Lattice gas on the layered tetragonal lattice, with V₁, V₂, V₄ and W

The infinite layered tetragonal lattice consists of the integer points (x, y, z), with metric R² = 2x² + 2y² + 3z². Each site has an occupation n = 0 or 1, and H = Σ V nᵢnⱼ + Σ W nᵢnⱼnₖ, counting each pair once, with couplings labelled by symmetry class. W acts on every image of the right triangle (0,0,0), (1,0,0), (0,0,1) (8 per site).

class | R² | example | pairs per site
1 | 2 | (0,0,0) to (1,0,0) | 2
2 | 3 | (0,0,0) to (0,0,1) | 1
4 | 5 | (0,0,0) to (1,0,1) | 4

Bound the least energy per site E₀ at each density θ from 0 to 1, for (V₁, V₂, V₄, W) = (5, −3, 1, −1), (5, 3, 3, 1), (4, 3, 3, −1), (20, −4, 13, 5) and (12, 11, 2, −2).

With spatial averages θ = ⟨n⟩, P = ⟨nᵢnⱼ⟩ and T = ⟨nᵢnⱼnₖ⟩, the energy per site is E = 2V₁P₁ + V₂P₂ + 4V₄P₄ + 8WT. An inequality that holds in every state of a small cluster can be averaged over all the cluster's symmetry images. That makes it a linear constraint on these moments in any configuration, periodic or not. Below, a, b, c, … are the values on a cluster's sites, in order, and brackets give the classes of their pairs. Coexisting domains of two structures attain the chord between their points (θ, E). Kanamori's method proves a chord to be E₀ by writing E minus the chord as a sum of nonnegative terms.

For (5, −3, 1, −1), E = 10P₁ − 3P₂ + 4P₄ − 8T. A search of periodic cells suggests these structures, with moments (θ, P₁, P₂, P₄, T):
I: the empty lattice; (0, 0, 0, 0, 0); E = 0
II: particles only where x + y ≡ 0 mod 2 (2-site cell, space group P4/mmm); (1/2, 0, 1/2, 0, 0); E = −3/2
III: the full lattice; (1, 1, 1, 1, 1); E = 3

On the pair a (0,0,0), b (0,0,1) [in class 2], L₁ = ⟨b(1−a)⟩ = θ − P₂ ≥ 0.
On the right triangle a (0,0,0), b (1,0,0), c (0,0,1) [ab in class 1; abc in T], L₂ = ⟨ab(1−c)⟩ = P₁ − T ≥ 0.
Chord I–II is exact, as E + 3θ = 3L₁ + 8L₂ + 2P₁ + 4P₄ ≥ 0.
On (0,0,0), (1,0,1) [in class 4], L₃ = ⟨(1−a)(1−b)⟩ = 1 − 2θ + P₄ ≥ 0.
On (0,0,0), (1,0,0) [in class 1], L₄ = ⟨(1−a)(1−b)⟩ = 1 − 2θ + P₁ ≥ 0.
Chord II–III is exact, as E − (9θ − 6) = 3L₁ + 8L₂ + 4L₃ + 2L₄ ≥ 0.

So at chemical potential μ the ground state has θ = 1/2 for −3 < μ < 9. A linear program at fixed θ also bounds E₀, starting from the range that the one-site moment leaves each term alone (Fréchet's inequalities). The table gives its bound at the θ of II as larger clusters are admitted, and the gap there, relative to the 13/4 by which II beats a random arrangement with the same θ, which has E = 7/4.

θ | 1/2 | gap
each term alone (Fréchet) | −11/2 | 123%
plus L on ≤ 3 sites | −3/2 | 0

For (5, 3, 3, 1), E = 10P₁ + 3P₂ + 12P₄ + 8T. The candidates are:
I: θ = 0, E = 0
IV: particles only where 2x + 2y + z ≡ 0 mod 4 (4-site cell, space group I4/mmm); (1/4, 0, 0, 0, 0); E = 0
II: θ = 1/2, E = 3/2
V: vacancies only where 2x + 2y + z ≡ 0 mod 4 (4-site cell, space group I4/mmm); (3/4, 1/2, 1/2, 1/2, 1/4); E = 29/2
III: θ = 1, E = 33

Chord I–IV is exact, as E = 10P₁ + 3P₂ + 12P₄ + 8T ≥ 0.
On the rectangle a (0,0,0), b (1,0,0), c (0,0,1), d (1,0,1) [ab, cd in class 1; ac, bd in 2; ad, bc in 4], the integer N = a+b+c+d has ⟨N⟩ = 4θ and ⟨N²⟩ = 4θ + 4P₁ + 4P₂ + 4P₄, so (N−1)(N−2) ≥ 0 gives L₅ = 1 − 4θ + 2P₁ + 2P₂ + 2P₄ ≥ 0.
Chord IV–II is exact, as E − (6θ − 3/2) = (3/2)L₅ + 7P₁ + 9P₄ + 8T ≥ 0.
On (0,0,0), (1,0,0), (0,0,1) [ab in 1; ac in 2; abc in T], L₆ = ⟨a(1−b)(1−c)⟩ = θ − P₁ − P₂ + T ≥ 0.
On the sites of L₅, N = a+b+c+d has ⟨N⟩ = 4θ and ⟨N²⟩ = 4θ + 4P₁ + 4P₂ + 4P₄, so (N−2)(N−3) ≥ 0 gives L₇ = 3 − 8θ + 2P₁ + 2P₂ + 2P₄ ≥ 0.
Chord II–V is exact, as E − (52θ − 49/2) = L₃ + 7L₄ + 8L₆ + (11/2)L₇ ≥ 0.
On the sites of L₁, L₈ = ⟨(1−a)(1−b)⟩ = 1 − 2θ + P₂ ≥ 0.
Chord V–III is exact, as E − (74θ − 41) = 12L₃ + 18L₄ + 8L₆ + 11L₈ ≥ 0.
So θ = 1/4 for 0 < μ < 6, θ = 1/2 for 6 < μ < 52 and θ = 3/4 for 52 < μ < 74.

For (4, 3, 3, −1), E = 8P₁ + 3P₂ + 12P₄ − 8T. The candidates are:
I: θ = 0, E = 0
IV: θ = 1/4, E = 0
II: θ = 1/2, E = 3/2
III: θ = 1, E = 15

Chord I–IV is exact, as E = 8L₂ + 3P₂ + 12P₄ ≥ 0.
On (0,0,0), (1,0,0), (0,0,1) [bc in class 4; abc in T], L₉ = ⟨bc(1−a)⟩ = P₄ − T ≥ 0.
Chord IV–II is exact, as E − (6θ − 3/2) = 5L₂ + (3/2)L₅ + 3L₉ + 6P₄ ≥ 0.
On (0,0,0), (1,0,0), (0,0,1) [ab in 1; ac in 2; bc in 4; abc in T], L₁₀ = ⟨(1−a)(1−b)(1−c)⟩ = 1 − 3θ + P₁ + P₂ + P₄ − T ≥ 0.
Chord II–III is exact, as E − (27θ − 12) = 5L₂ + 9L₃ + 3L₁₀ ≥ 0.
So θ = 1/4 for 0 < μ < 6 and θ = 1/2 for 6 < μ < 27.

For (20, −4, 13, 5), E = 40P₁ − 4P₂ + 52P₄ + 40T. The candidates are:
I: θ = 0, E = 0
II: θ = 1/2, E = −2
V: θ = 3/4, E = 54
III: θ = 1, E = 128

Chord I–II is exact, as E + 4θ = 4L₁ + 40P₁ + 52P₄ + 40T ≥ 0.
Chord II–V is exact, as E − (224θ − 114) = 16L₃ + 44L₄ + 40L₆ + 18L₇ ≥ 0.
Chord V–III is exact, as E − (296θ − 168) = 52L₃ + 80L₄ + 40L₆ + 36L₈ ≥ 0.
So θ = 1/2 for −4 < μ < 224 and θ = 3/4 for 224 < μ < 296.

For (12, 11, 2, −2), E = 24P₁ + 11P₂ + 8P₄ − 16T. The candidates are:
I: θ = 0, E = 0
IV: θ = 1/4, E = 0
VI: particles only where x + y + z ≡ 0 mod 2 (2-site cell, space group I4/mmm); (1/2, 0, 0, 1/2, 0); E = 4
III: θ = 1, E = 27

Chord I–IV is exact, as E = 16L₂ + 8P₁ + 11P₂ + 8P₄ ≥ 0.
Chord IV–VI is exact, as E − (16θ − 4) = 16L₂ + 4L₅ + 3P₂ ≥ 0.
Chord VI–III is exact, as E − (46θ − 19) = 8L₂ + 8L₄ + 3L₈ + 8L₁₀ ≥ 0.
So θ = 1/4 for 0 < μ < 16 and θ = 1/2 for 16 < μ < 46. At θ = 1/2 the linear program's bound, with Fréchet's inequalities always kept, drops from 4 to 3/2 without L₂. No other single L matters there.

The searches whose results were kept took 1 s.